Ising model on the hexagonal lattice of chains, with J₁, J₂, J₄ and Y

The infinite hexagonal lattice of chains consists of the integer points (x, y, z), with metric R² = 3x² + 3xy + 3y² + 2z². Each site has a spin σ = ±1, and H = Σ J σᵢσⱼ + Σ Y σᵢσⱼσₖσₗ, counting each pair once, with couplings labelled by symmetry class. Y acts on every image of the rectangle (0,0,0), (1,0,0), (0,0,1), (1,0,1) (3 per site).

class | R² | example | pairs per site
1 | 2 | (0,0,0) to (0,0,1) | 1
2 | 3 | (0,0,0) to (1,0,0) | 3
4 | 8 | (0,0,0) to (0,0,2) | 1

Bound the ground-state energy per site, E₀, for (J₁, J₂, J₄, Y) = (3, 1, 2, 1), (3, 1, 1, 1), (−5, 4, −2, 1) and (12, −3, 13, 5).

With spatial averages C = ⟨σᵢσⱼ⟩ and U = ⟨σᵢσⱼσₖσₗ⟩, the energy per site is E = J₁C₁ + 3J₂C₂ + J₄C₄ + 3YU. An inequality that holds in every state of a small cluster can be averaged over all the cluster's symmetry images. That makes it a linear constraint on these moments in any configuration, periodic or not. Below, a, b, c, … are the values on a cluster's sites, in order, and brackets give the classes of their pairs. Each step adds a constraint that the last optimum violates, and minimizes E again. The steps were picked from a wider search, with the final certificate known.

For (3, 1, 2, 1), E = 3C₁ + 3C₂ + 2C₄ + 3U. Term by term, E ≥ −11 at the moments (C₁, C₂, C₄, U) = (−1, −1, −1, −1).
On the straight row a (0,0,0), b (0,0,1), c (0,0,2) [ab, bc in class 1; ac in 4], ⟨(a+b+c)²⟩ = 3 + 4C₁ + 2C₄ ≥ 1, as the sum is odd, so L₁ = 1 + 2C₁ + C₄ ≥ 0. It was −2 at the last optimum; now linear programming gives E ≥ −8 at (0, −1, −1, −1).
On the equilateral triangle a (0,0,0), b (1,0,0), c (0,1,0) [all pairs in class 2], (a+b+c)² ≥ 1 gives L₂ = 1 + 3C₂ ≥ 0. It was −2; now E ≥ −6 at (0, −1/3, −1, −1).
On the rectangle a (0,0,0), b (1,0,0), c (0,0,1), d (1,0,1), add these lines, whose means follow the arrows:
  ab + cd → 2C₂
  abcd → U
Over 2⁴ states the least sum is −1, so L₃ = 1 + 2C₂ + U ≥ 0. It was −2/3; now E ≥ −5 at (0, 0, −1, −1).
On a (0,0,0), b (1,0,0), c (0,1,0), d (0,0,1), e (1,0,1), f (0,1,1), add:
  abde + acdf + bcef → 3U
Over 2⁶ states the least sum is −1, so L₄ = 1 + 3U ≥ 0. It was −2; now E ≥ −4 at (0, −1/3, −1, −1/3).
The certificate is E + 4 = (3/2)L₁ + L₂ + L₄ + (1/2)(1 + C₄), in which no term is negative. From above, a search of periodic cells suggests σ = −1 only where x + 2y − z ≡ 0, 1 mod 4 (4-site cell). Per cell 2 of 4, 8 of 12 and 4 of 4 pairs are antiparallel, which matches the optimum, so E₀ = −4.
Relative to the ordering energy (a uniformly random configuration’s energy minus this one’s), 4, the gap went 175%, 100%, 50%, 25%, 0, and dropping one constraint reopens it to 75% (L₁) or 25% (L₄). Dropping just L₂ costs nothing. For general couplings the multipliers are J₁/2 on L₁, J₂ on L₂, Y on L₄ and (2J₄ − J₁)/2 on (1 + C₄). Varying J₂ alone, the proof holds for J₂ ≥ 0. Below 0 the structure is beaten by σ = −1 only where y − z ≡ 0, 1 mod 4 (4-site cell), with moments (0, 1/3, −1, −1/3).

For (3, 1, 1, 1), E = 3C₁ + 3C₂ + C₄ + 3U. With L₁ to L₄, E ≥ −4 at (−1, −1/3, 1, −1/3).
On the sites of L₃, add:
  ac + bd → 2C₁
  abcd → U
Over 2⁴ states the least sum is −1, so L₅ = 1 + 2C₁ + U ≥ 0. It was −4/3; now E ≥ −10/3 at (−1/3, −1/3, −1/3, −1/3).
The certificate is E + 10/3 = L₁ + L₂ + (5/6)L₄ + (1/2)L₅. Take σ = −1 only where x − y − z ≡ 0 mod 3 (3-site cell). Per cell 2 of 3, 6 of 9 and 2 of 3 pairs are antiparallel, which matches the optimum, so E₀ = −10/3.
Relative to the ordering energy, 10/3, the gap went 20%, 0, and dropping one constraint reopens it to 20% (L₁), 20% (L₄) or 20% (L₅). Dropping just L₂ costs nothing. As C₄ = −1/3 + L₁ + (1/3)L₄ − L₅, any configuration within ε of E₀ has −1/3 − 2ε ≤ C₄ ≤ −1/3 + ε.

For (−5, 4, −2, 1), E = −5C₁ + 12C₂ − 2C₄ + 3U. With L₁ to L₅, E ≥ −12 at (1, −1/3, 1, −1/3).
On the sites of L₃, add:
  −(ac + bd) → −2C₁
  abcd → U
Over 2⁴ states the least sum is −1, so L₆ = 1 − 2C₁ + U ≥ 0. It was −4/3; now E ≥ −26/3 at (1/3, −1/3, 1, −1/3).
The certificate is E + 26/3 = 4L₂ + (1/6)L₄ + (5/2)L₆ + 2(1 − C₄). Take σ = −1 only where 2x − 2y + 3z ≡ 0, 1, 3 mod 6 (6-site cell). Per cell 2 of 6, 12 of 18 and 0 of 6 pairs are antiparallel, which matches the optimum, so E₀ = −26/3.
Relative to the ordering energy, 26/3, the gap went 38%, 0, and dropping one constraint reopens it to 85% (L₂) or 38% (L₆). Dropping just L₄ costs nothing. For general couplings the multipliers are J₂ on L₂, (J₁ + 6Y)/6 on L₄, −J₁/2 on L₆ and −J₄ on (1 − C₄). Varying J₄ alone, the proof holds for J₄ ≤ 0. Above 0 the structure is beaten by σ = −1 only where 2x − 2y − z ≡ 0, 1, 2 mod 6 (6-site cell), with moments (1/3, −1/3, −1/3, −1/3).

For (12, −3, 13, 5), E = 12C₁ − 9C₂ + 13C₄ + 15U. With L₁ to L₆, E ≥ −27 at (0, 1, −1, −1/3).
On the sites of L₃, add:
  −(ab + cd) → −2C₂
  abcd → U
Over 2⁴ states the least sum is −1, so L₇ = 1 − 2C₂ + U ≥ 0. It was −4/3; now E ≥ −21 at (0, 1/3, −1, −1/3).
The certificate is E + 21 = 6L₁ + (7/2)L₄ + (9/2)L₇ + 7(1 + C₄). Take σ = −1 only where y − z ≡ 0, 1 mod 4 (4-site cell). Per cell 2 of 4, 4 of 12 and 4 of 4 pairs are antiparallel, which matches the optimum, so E₀ = −21.
Relative to the ordering energy, 21, the gap went 29%, 0, and dropping one constraint reopens it to 19% (L₁), 33% (L₄) or 29% (L₇). The simpler choice of σ = −1 only where x − y − z ≡ 0 mod 3 (3-site cell) has moments (−1/3, −1/3, −1/3, −1/3), so the certificate's nonzero terms are L₇ = 4/3 and 1 + C₄ = 2/3, and it lies (9/2)·(4/3) + 7·(2/3) = 32/3 above the lower bound.

The searches whose results were kept took 1 s.